A few dressed operators in place of all of T1 and T2: 10 electrons in 8 orbitals of the singlet [F][Ge][F] with its F1–Ge and Ge–F3 bonds stretched to 3.25 Å

The singlet F₂Ge (SMILES [F][Ge][F], with its heavy atoms numbered from the left), with its F1–Ge and Ge–F3 bonds stretched from 1.80 to 3.25 Å. It lies in the yz plane. We keep 10 electrons in 8 delocalized RHF/def2-SVP orbitals, named by their main parts, and freeze the other 40. Filled in the mean field: 1 = s(F1), 2 = s(Ge), 3 = px(F1), 4 = p(F1), 5 = σ(F1–Ge). Empty: 6 = px(Ge), 7 = σ*(Ge–F3) − σ*(F1–Ge), 8 = σ*(Ge–F3) + σ*(F1–Ge).

H = Σ h_pq E_pq + ½ Σ (pq|rs)(E_pq E_rs − δ_qr E_ps), where E_pq = a_p†a_q + b_p†b_q, and a and b annihilate up and down electrons. Our bounds are for this finite model, defined by these rounded integrals, with h_pq = h_qp, (pq|rs) = (qp|rs) = (rs|pq) and all others zero. Repulsion integrals under 10 were replaced by their mean field. All energies are in millihartree.
h11 = −6860, h22 = −2522, h33 = −6046, h44 = −6049, h55 = −5269, h66 = −2117, h77 = −2494, h88 = −2475, h12 = 51, h15 = 49, h17 = 110, h18 = −113, h25 = −294, h27 = −35, h28 = 99, h36 = 189, h47 = 106, h48 = 108, h57 = 1015, h58 = −1023, h78 = 523
(11|11) = 881, (11|22) = 162, (11|33) = 850, (11|44) = 851, (11|55) = 708, (11|66) = 157, (11|77) = 231, (11|88) = 228, (22|22) = 431, (22|33) = 161, (22|44) = 160, (22|55) = 200, (22|66) = 372, (22|77) = 336, (22|88) = 337, (33|33) = 884, (33|44) = 797, (33|55) = 666, (33|66) = 156, (33|77) = 224, (33|88) = 222, (44|44) = 885, (44|55) = 666, (44|66) = 156, (44|77) = 224, (44|88) = 222, (55|55) = 626, (55|66) = 187, (55|77) = 247, (55|88) = 244, (66|66) = 361, (66|77) = 294, (66|88) = 293, (77|77) = 319, (77|88) = 287, (88|88) = 316
(13|13) = 172, (14|14) = 172, (15|15) = 136, (17|17) = 17, (18|18) = 17, (25|25) = 17, (26|26) = 79, (27|27) = 64, (28|28) = 65, (34|34) = 44, (35|35) = 34, (45|45) = 34, (57|57) = 65, (58|58) = 65, (67|67) = 18, (68|68) = 17, (78|78) = 32
(11|12) = −11, (11|15) = −13, (11|17) = −18, (11|18) = 19, (11|25) = 48, (11|28) = −10, (11|36) = −30, (11|47) = −17, (11|48) = −17, (11|57) = −181, (11|58) = 182, (11|78) = −81, (22|15) = 15, (22|25) = −20, (22|57) = 52, (22|58) = −52, (33|12) = −10, (33|15) = −14, (33|17) = −17, (33|18) = 18, (33|25) = 45, (33|28) = −10, (33|36) = −32, (33|47) = −16, (33|48) = −16, (33|57) = −167, (33|58) = 168, (33|78) = −75, (44|12) = −10, (44|15) = −14, (44|17) = −17, (44|18) = 18, (44|25) = 45, (44|28) = −10, (44|36) = −28, (44|47) = −18, (44|48) = −18, (44|57) = −167, (44|58) = 168, (44|78) = −75, (55|15) = −10, (55|17) = −12, (55|18) = 12, (55|25) = 39, (55|27) = 10, (55|28) = −11, (55|36) = −21, (55|47) = −12, (55|48) = −12, (55|57) = −140, (55|58) = 141, (55|78) = −70, (66|15) = 14, (66|25) = −14, (66|57) = 41, (66|58) = −41, (77|15) = 15, (77|27) = 19, (77|57) = 23, (77|58) = −14, (88|15) = 14, (88|57) = 14, (88|58) = −23
(15|17) = −46, (15|18) = 46, (17|18) = −17, (25|27) = 20, (25|28) = −19, (25|57) = −15, (25|58) = 15, (35|37) = −12, (35|38) = 12, (45|47) = −12, (45|48) = 12, (57|58) = −62, (57|78) = 17, (58|78) = −18

Can we bound the energy E of the lowest singlet to within 0.5 with a few well-chosen sums of cubic operators? The variational 2-RDM (two-electron reduced density matrix) lower bound, or bootstrap, is a semidefinite program. Its unknowns are the one- and two-body moments (expectation values), and it minimizes ⟨H⟩ under conditions that the true state meets. The moments that it finds, the minimizer, need not be those of any state. They can be taken real, and averaged over spin rotations and the changes of orbitals' signs that leave H unchanged. We start with the sum rules ⟨N⟩ = 10, ⟨E_pq N⟩ = 10⟨E_pq⟩ and ⟨S²⟩ = 0, and with ⟨O†O⟩ ≥ 0 for every O that removes two electrons (the P condition), adds two (Q) or moves one (G). The three-index conditions T1 and T2 are large, so we impose them only on a few chosen operators, such as eigenvectors of their matrices at the current minimizer. Each can give a separate inequality, or a row of a small matrix, which covers their combinations too. At each step we try further conditions, shortlist them by their results, and from that list keep the cheapest that meets the target, or else the cheapest that gains at least half as much as the best.

For orbital 1, say, α1 = a1†a1, β1 = b1†b1, α1′ = 1 − α1, n1 = E11, m1 = 2 − n1, S1 is its spin, and z1 projects on zero occupation. A configuration lists the number of electrons in each orbital. The upper bound comes from a trial state, here the lowest singlet eigenvector, at −30213.08. Its main configurations, with their weights rounded down, are 22222000 29.4%, 22122100 27.4%, 22221010 7.4%, 22121101 6.0%, 22121110 6.0%, 22221001 5.6%. Numbers are computed in floating point unless they are called proved. Proved bounds are rounded outwards. Unproved energies and gains can be off by 1 in their last digit, as we round them so that they add up. Working uses the printed numbers, an expectation value given without working uses the unrounded moments, and a 0 may be a small number rounded.

Step 1. P, Q and G give −30218.66, which leaves a gap of 5.58. We show a few of the moments, rounded, in units of 10⁻⁴. We mostly pick ones that differ a lot from the trial state's, or that a test below depends on.
moment | meaning | trial state | minimizer
z2 | s(Ge) empty | 187 | 300
S2·S3 | spin correlation of s(Ge) and px(F1) | −6 | −105
S2·S5 | spin correlation of s(Ge) and σ(F1–Ge) | −20 | −109
S2·S6 | spin correlation of s(Ge) and px(Ge) | 5 | 110
S5·S6 | spin correlation of σ(F1–Ge) and px(Ge) | −32 | −146
E62² | a pair from s(Ge) to px(Ge) | −1284 | −1633
E82² | a pair from s(Ge) to orbital 8 | −1246 | −1672
Against the trial state, the minimizer changes the terms of H that move no electrons by −3.8. Among the others, it saves most on moving a pair from s(Ge) to orbital 8 (−2.8), then a pair from s(Ge) to px(Ge) (−2.8), then an electron from orbital 7 to orbital 8 (−2.7).
With K = n6 + n7 + n8 electrons excited, ⟨K(K − 1)⟩/⟨K⟩ would be 1 for double excitations alone. It is 0.70 in the trial state and 0.84 in the minimizer, whose excitations come in larger bunches.

Erdahl's T1 condition is ⟨O†O + OO†⟩ ≥ 0 for any sum O of products of three annihilators. The three-body terms cancel. T2 is like T1, but for products of a creator followed by two annihilators.
We count one eigenvector for each spin multiplet, and mark the quartets with a star. T1's lowest eigenvalues are −174, −114, −105, −103, −92, −87, −84, −81, −76*, −75. T2's lowest eigenvalues are −211, −204, −164, −160, −147, −143, −137, −134, −128*, −125. The lowest eigenvector of T2 begins 0.32 a2†a8b2 − 0.31 a2†a7b2 − 0.27 a2†b2a2 − 0.19 a6†a6b2 − 0.18 a2†b8a2. These terms carry 34% of its weight, and on their own give ⟨O†O + OO†⟩ = 784, so the small terms are what makes it negative.

To find the numbered tests, we scan thousands of simple three-index inequalities at the minimizer, and pick a few that it breaks, favouring short ones with a large estimated gain.

T2′ extends T2 by letting each of its two squares add its own single annihilators, on any of the same orbitals, to O.
(1) This tests the spins and occupations of s(Ge) and px(Ge) with the T2′ operators u = a2E26 and v = m2a6, writing (u,v) for ⟨u†v + vu†⟩.
(u,u) = ⟨m2 − z2 − 2 S2·S6⟩ = 686 − 300 − 2(110) = 166
(v,v) = ⟨m2 + 2 z2⟩ = 686 + 2(300) = 1286
(u,v) = ⟨½ m2 + z2⟩ = ½(686) + 300 = 643
For O = 2u − v, (O,O) = 4(166) + 1286 − 4(643) = −622, which is impossible. The trial state gives 194.

Three sets in braces give the orbitals for each of O's three factors. Eigenvectors halfway to the trial state are taken at the mean of its moments and the minimizer's. Hastings's perturbative operators are [T, a_p] for empty p and [T†, a_p] for filled p, where T = ½ Σ (pi|qj) E_pi E_qj/(ε_i + ε_j − ε_p − ε_q), over filled i, j and empty p, q, has the double excitations of first-order perturbation theory, and ε is the diagonal of the Fock matrix.
A condition's cost is its number of Lagrange multipliers: one for an equation or inequality, and r(r + 1)/2 for each spin block with r rows, which makes 6304 for P, Q and G. Its gain is the rise in the bound when we add it and solve again.
To search for good orbitals for a type of condition, we estimate the gains of many choices, solve with up to three of the most promising, and list the best. Other candidates may just take the orbitals of a numbered test. In all we solve with 13 conditions, and list 12.
condition | cost | gain
lowest T2 eigenvector | 1 | 0.97
(1) with any coefficients | 3 | 0.34
8 lowest T1 eigenvectors as separate inequalities | 8 | 1.11
8 lowest T2 eigenvectors as separate inequalities | 8 | 1.37
16 lowest T1 eigenvectors as separate inequalities | 16 | 1.11
8 lowest T2 eigenvectors halfway to the trial state as one matrix | 24 | 1.92
8 lowest T1 eigenvectors halfway to the trial state as one matrix | 29 | 1.04
8 lowest T1 eigenvectors as one matrix | 36 | 1.29
8 lowest T2 eigenvectors as one matrix | 36 | 1.72
T2 on {2}†{2,6,7}{2,7,8} | 126 | 0.91
T2′ on the perturbative operators | 253 | 0.00
T2′ on the commutators [H, a_p] | 300 | 0.13
We keep the lowest T2 eigenvector, and the gap falls to 4.61.

Step 2.
moment | meaning | trial state | minimizer
z2 | s(Ge) empty | 187 | 269
S2·S6 | spin correlation of s(Ge) and px(Ge) | 5 | 106
S5·S6 | spin correlation of σ(F1–Ge) and px(Ge) | −32 | −215
E87 | an electron from orbital 7 to orbital 8 | −2474 | −2471
E82² | a pair from s(Ge) to orbital 8 | −1246 | −1599

T1's lowest eigenvalues are −134, −97, −96, −76, −73, −60, −56, −51, −49, −43*. T2's lowest eigenvalues are −185, −150, −145, −122, −111, −110*, −108, −104, −100, −99. The lowest eigenvector of T2 begins 0.52 a2†a6b2 − 0.36 a2†b6a2 + 0.27 a6†b6a6 − 0.22 a5†b3a2 − 0.21 a7†b6a2. These terms carry 57% of its weight, and on their own give ⟨O†O + OO†⟩ = 1079.

(2) This tests the amplitude for moving an electron from s(Ge) to orbital 8 with the T2 operators u = b2†a2b6, v = b2†b6a8 and w = b8†a2b6.
(u,u) = ⟨α2β2′β6 + α2′β2β6′⟩ = ⟨½ m2 − z2 − ⅔ S2·S6⟩ = −30, which is already impossible
(v,v) = ⟨β2′β6α8 + β2β6′α8′⟩ = ⟨1 − ½ m2 − ½ n6 − ½ n8 + ¼ m2n6 + ¼ m2n8 + ¼ n6n8 − ⅓ S2·S6 + ⅓ S2·S8 − ⅓ S6·S8⟩ = 6725
(w,w) = ⟨α2β6β8′ + α2′β6′β8⟩ = ⟨½ n6 − ¼ m2n6 + ¼ m2n8 − ¼ n6n8 − ⅓ S2·S6 + ⅓ S2·S8 − ⅓ S6·S8⟩ = 1910
(u,v) = ⟨a8†a2 − a8†a2β2′ − a8†a2β6⟩ = ⟨½ E82 − ½ E82m2 − ⅓ E82n6 − ⅙ E62E86⟩ = −249
(u,w) = ⟨b8†b2α2′ − b8†b2β6⟩ = ⟨½ E82m2 − ⅙ E82n6 + ⅙ E62E86⟩ = 154
(v,w) = ⟨a8†b8†b2a2⟩ = ⟨½ E82²⟩ = −800
For O = 20u + v − w, (O,O) = 400(−30) + 6725 + 1910 + 40(−249) − 40(154) − 2(−800) = −17885, which is impossible. The trial state gives 6272. Mixing in 17885/24157 ≈ 74% of the trial state would repair it, so alone it can close at most that much of the gap.

We solve with 11 conditions, and list 10.
condition | cost | gain
lowest T1 eigenvector | 1 | 0.44
lowest T2 eigenvector | 1 | 0.34
(2) alone | 1 | 0.27
8 lowest T1 eigenvectors as separate inequalities | 8 | 0.61
8 lowest T2 eigenvectors as separate inequalities | 8 | 0.62
8 lowest T2 eigenvectors as one matrix | 29 | 1.10
8 lowest T1 eigenvectors as one matrix | 36 | 0.72
8 lowest T1 eigenvectors halfway to the trial state as one matrix | 36 | 0.65
8 lowest T2 eigenvectors in one matrix with those kept | 37 | 1.12
T1 on {2}{6,7}{2,5,6,8} | 106 | 0.35
We keep the 8 lowest T2 eigenvectors as separate inequalities, and the gap falls to 3.99.

Step 3.
moment | meaning | trial state | minimizer
z2 | s(Ge) empty | 187 | 251
S2·S3 | spin correlation of s(Ge) and px(F1) | −6 | −87
S2·S6 | spin correlation of s(Ge) and px(Ge) | 5 | 99
E87 | an electron from orbital 7 to orbital 8 | −2474 | −2475
E82² | a pair from s(Ge) to orbital 8 | −1246 | −1539

T1's lowest eigenvalues are −113, −89, −66, −51, −48, −48, −40, −39*, −34, −28*. T2's lowest eigenvalues are −154, −109, −100*, −96, −89, −89, −89, −83, −80, −77. The lowest eigenvector of T2 begins 0.70 a2†a6b2 − 0.38 a2†b6a2 + 0.32 b2†b6b2 + 0.27 a6†b6a6 − 0.11 a3†a6b3. These terms carry 82% of its weight, and on their own give ⟨O†O + OO†⟩ = −33.

(3) This tests the amplitude for moving an electron from s(Ge) to orbital 8 with the T2′ operators u = b2†a2b6, v = b8†a2b6 and w = β2′a6.
(u,u) = ⟨α2β2′β6 + α2′β2β6′⟩ = ⟨½ m2 − z2 − ⅔ S2·S6⟩ = ½(585) − 251 − ⅔(99) = −24.5, which is already impossible
(v,v) = ⟨α2β6β8′ + α2′β6′β8⟩ = ⟨½ n6 − ¼ m2n6 + ¼ m2n8 − ¼ n6n8 − ⅓ S2·S6 + ⅓ S2·S8 − ⅓ S6·S8⟩ = ½(4551) − ¼(728) + ¼(654) − ¼(1108) − ⅓(99) + ⅓(−7) − ⅓(8) = 1942
(w,w) = ⟨β2′α6 + β2′α6′⟩ = ⟨½ m2⟩ = ½(585) = 292.5
(u,v) = ⟨b8†b2α2′ − b8†b2β6⟩ = ⟨½ E82m2 − ⅙ E82n6 + ⅙ E62E86⟩ = ½(79) − ⅙(−590) + ⅙(90) ≈ 153
(u,w) = ⟨a2†b6†b2a6⟩ = ⟨−⅔ S2·S6⟩ = −⅔(99) = −66
(v,w) = 0
For O = 9u − v + w, (O,O) = 81(−24.5) + 1942 + 292.5 − 18(153) + 18(−66) − 2(0) = −3692, which is impossible. The trial state gives 2569. So alone it can close at most 3692/6261 ≈ 59% of the gap.

condition | cost | gain
lowest T2 eigenvector | 1 | 0.43
(3) alone | 1 | 0.18
8 lowest T1 eigenvectors as separate inequalities | 8 | 0.42
8 lowest T2 eigenvectors as separate inequalities | 8 | 0.62
8 lowest T1 eigenvectors as one matrix | 29 | 0.47
8 lowest T1 eigenvectors halfway to the trial state as one matrix | 29 | 0.45
8 lowest T2 eigenvectors as one matrix | 29 | 0.73
16 lowest T1 eigenvectors as one matrix | 88 | 0.52
8 lowest T2 eigenvectors in one matrix with those kept | 123 | 0.95
T2 on {2,8}†{2,8}{3,6} | 172 | 0.39
T2′ on the perturbative operators | 253 | 0.00
We keep the 8 lowest T2 eigenvectors as separate inequalities, and the gap falls to 3.37.

Step 4.
moment | meaning | trial state | minimizer
z2 | s(Ge) empty | 187 | 239
S2·S5 | spin correlation of s(Ge) and σ(F1–Ge) | −20 | −69
S3·S6 | spin correlation of px(F1) and px(Ge) | −3191 | −2755
S5·S6 | spin correlation of σ(F1–Ge) and px(Ge) | −32 | −263
E87 | an electron from orbital 7 to orbital 8 | −2474 | −2483
Against the trial state, the minimizer changes the terms of H that move no electrons by −14.4. Among the others, it saves most on moving an electron from orbital 7 to orbital 8 (−2.6), then a pair from s(Ge) to px(Ge) (−2.0), then a pair from s(Ge) to orbital 8 (−1.5).

T1's lowest eigenvalues are −84, −83, −73, −60, −55, −48, −42, −36, −36*, −32. T2's lowest eigenvalues are −102, −91, −89, −84, −83, −80, −78, −76*, −75*, −71. The lowest eigenvector of T2 begins 0.44 a2†a7b2 − 0.38 a2†a8b2 + 0.26 b2†b7b2 − 0.24 b2†b8b2 + 0.19 a7†b8a2. These terms carry 50% of its weight, and on their own give ⟨O†O + OO†⟩ = 1248.

(4) This tests the amplitude for moving an electron from orbital 7 to orbital 8 with the T2 operators u = b2†a2a5, v = b2†a5a7 and w = b2†a5a8.
(u,u) = ⟨α2β2′α5 + α2′β2α5′⟩ = ⟨½ m2 − z2 + ⅔ S2·S5⟩ = −7, which is already impossible
(v,v) = ⟨β2′α5α7 + β2α5′α7′⟩ = ⟨½ m5 − ¼ m2m5 + ¼ m2n7 − ¼ m5n7 + ⅓ S2·S5 + ⅓ S2·S7 + ⅓ S5·S7⟩ = 1318
(w,w) = ⟨β2′α5α8 + β2α5′α8′⟩ = ⟨½ m5 − ¼ m2m5 + ¼ m2n8 − ¼ m5n8 + ⅓ S2·S5 + ⅓ S2·S8 + ⅓ S5·S8⟩ = 1445
(u,v) = ⟨−a7†a2β2′ + a7†a2α5′⟩ = ⟨−½ E72m2 + ⅙ E72m5 + ⅙ E75E52⟩ = 24
(u,w) = ⟨−a8†a2β2′ + a8†a2α5′⟩ = ⟨−½ E82m2 + ⅙ E82m5 + ⅙ E85E52⟩ = −100
(v,w) = ⟨a8†a7β2′ − a8†a7α5′⟩ = ⟨⅓ E87m2 − ⅙ E87m5 − ⅙ E82E27 − ⅙ E85E57⟩ = 1152
For O = 6u − v + w, (O,O) = 36(−7) + 1318 + 1445 − 12(24) + 12(−100) − 2(1152) = −1281, which is impossible. The trial state gives 459. So alone it can close at most 1281/1740 ≈ 74% of the gap.

We solve with 11 conditions, and list 10.
condition | cost | gain
lowest T1 eigenvector | 1 | 0.05
(4) alone | 1 | 0.05
8 lowest T1 eigenvectors as separate inequalities | 8 | 0.12
8 lowest T2 eigenvectors as separate inequalities | 8 | 0.28
16 lowest T1 eigenvectors as separate inequalities | 16 | 0.12
8 lowest T2 eigenvectors halfway to the trial state as one matrix | 24 | 0.42
8 lowest T2 eigenvectors as one matrix | 29 | 0.34
8 lowest T1 eigenvectors as one matrix | 36 | 0.16
T2 on {2}†{2,7,8}{5,7,8} | 126 | 0.16
8 lowest T2 eigenvectors in one matrix with those kept | 259 | 0.69
We keep the 8 lowest T2 eigenvectors halfway to the trial state as one matrix, and the gap falls to 2.95.

Step 5.
moment | meaning | trial state | minimizer
z2 | s(Ge) empty | 187 | 229
S3·S6 | spin correlation of px(F1) and px(Ge) | −3191 | −2634
S5·S6 | spin correlation of σ(F1–Ge) and px(Ge) | −32 | −228
E87 | an electron from orbital 7 to orbital 8 | −2474 | −2617
E52E87 | electrons from s(Ge) to σ(F1–Ge) and from orbital 7 to orbital 8 | −331 | −555

T1's lowest eigenvalues are −77, −63, −59, −43, −39, −34, −26, −22*, −21, −16*. T2's lowest eigenvalues are −113, −97, −86, −78, −76, −75*, −68, −67, −62, −61. The lowest eigenvector of T2 begins 0.26 a2†b2a2 + 0.22 b5†b5b2 − 0.21 a7†a8b2 + 0.20 a5†a5b2 − 0.20 b7†b8b2. These terms carry 24% of its weight, and on their own give ⟨O†O + OO†⟩ = 253.

(5) This tests the amplitude for moving two electrons from s(Ge) and orbital 7 to σ(F1–Ge) and orbital 8 with the T2 operators u = b2†a2a5, v = b2†a2a8 and w = b5†a2a7.
(u,u) = ⟨α2β2′α5 + α2′β2α5′⟩ = ⟨½ m2 − z2 + ⅔ S2·S5⟩ = ½(533) − 229 + ⅔(−46) ≈ 6.8
(v,v) = ⟨α2β2′α8 + α2′β2α8′⟩ = ⟨½ m2 − z2 + ⅔ S2·S8⟩ = ½(533) − 229 + ⅔(−9) = 31.5
(w,w) = ⟨α2β5′α7 + α2′β5α7′⟩ = ⟨½ m2 − ¼ m2m5 − ¼ m2n7 + ¼ m5n7 + ⅓ S2·S5 + ⅓ S2·S7 + ⅓ S5·S7⟩ = ½(533) − ¼(505) − ¼(626) + ¼(4175) + ⅓(−46) + ⅓(−12) + ⅓(−946) ≈ 693
(u,v) = ⟨−a8†a5α2′ + a8†a5β2′⟩ = ⟨⅙ E85m2 − ⅓ E82E25⟩ = ⅙(57) − ⅓(−19) ≈ 15.8
(u,w) = ⟨−a7†b2†b5a5⟩ = ⟨−½ E25E75⟩ = −½(104) = −52
(v,w) = ⟨−a8†b5†b2a7⟩ = ⟨−⅓ E52E87 − ⅙ E82E57⟩ = −⅓(−555) − ⅙(241) ≈ 145
For O = 5u − 5v + w, (O,O) = 25(6.8) + 25(31.5) + 693 − 50(15.8) + 10(−52) − 10(145) = −1109.5, which is impossible. The trial state gives 894.

We solve with 11 conditions, and list 10.
condition | cost | gain
lowest T2 eigenvector | 1 | 0.10
(5) with any coefficients | 6 | 0.05
8 lowest T1 eigenvectors as separate inequalities | 8 | 0.11
8 lowest T2 eigenvectors as separate inequalities | 8 | 0.22
7 lowest T1 eigenvectors halfway to the trial state as one matrix | 22 | 0.13
8 lowest T1 eigenvectors as one matrix | 29 | 0.15
8 lowest T2 eigenvectors as one matrix | 29 | 0.27
16 lowest T1 eigenvectors as one matrix | 88 | 0.18
T1 on {6}{2,7,8}{4,7,8} | 126 | 0.02
8 lowest T2 eigenvectors in one matrix with those kept | 421 | 0.64
We keep the 8 lowest T2 eigenvectors in one matrix with those kept, and the gap falls to 2.31.

Step 6.
moment | meaning | trial state | minimizer
m4 | holes in p(F1) | 314 | 488
S4·S6 | spin correlation of p(F1) and px(Ge) | −1 | −36
S5·S6 | spin correlation of σ(F1–Ge) and px(Ge) | −32 | −177
E87 | an electron from orbital 7 to orbital 8 | −2474 | −2512
E82² | a pair from s(Ge) to orbital 8 | −1246 | −1396

T1's lowest eigenvalues are −58, −47, −38, −36*, −36, −30, −23, −20*, −18, −15. T2's lowest eigenvalues are −81, −64, −55, −55, −51, −47, −45, −43, −41, −41*. The lowest eigenvector of T2 begins 0.33 a2†a4b2 + 0.29 b7†b7b2 + 0.27 a7†a7b2 + 0.23 b4†b4b2 + 0.23 b8†b8b2 − 0.23 b3†b3b2. These terms carry 42% of its weight, and on their own give ⟨O†O + OO†⟩ = 607.

We solve with 10 conditions, and list 9.
condition | cost | gain
lowest T1 eigenvector | 1 | 0.05
lowest T2 eigenvector | 1 | 0.07
8 lowest T1 eigenvectors as separate inequalities | 8 | 0.09
8 lowest T2 eigenvectors as separate inequalities | 8 | 0.10
8 lowest T1 eigenvectors as one matrix | 24 | 0.11
8 lowest T1 eigenvectors halfway to the trial state as one matrix | 24 | 0.11
8 lowest T2 eigenvectors as one matrix | 36 | 0.12
T2 on {2}†{6}{2,5,7,8} | 46 | 0.00
8 lowest T2 eigenvectors in one matrix with those kept | 681 | 0.25
We keep the 8 lowest T2 eigenvectors in one matrix with those kept, and the gap falls to 2.06.

We stop here, at our limit of six steps.

These six additions cost 1143, and fall short of the target. Leaving out each addition in turn would lose 0.00, 0.00, 0.00, 0.00, 0.00 and 0.25. For comparison, P, Q and G would leave 3.41 with all of T1 at a cost of 15792, or 0.37 with all of T2′ at a cost of 164856.

For the conditions that we kept, the Lagrange multipliers write H as a constant plus terms with nonnegative expectation values (a sum-of-squares certificate, too long to print). Rounding them and the trial state, checking in exact arithmetic and rounding the result outwards proves −30215.15 ≤ E ≤ −30213.08.
Evaluating the certificate in the trial state shows where the remaining gap is, rounded so as to add up: 0.03 in P, 0.64 in Q, 0.64 in G, 0.04 in step 5's addition and 0.71 in step 6's addition. The other conditions have under 0.01 each.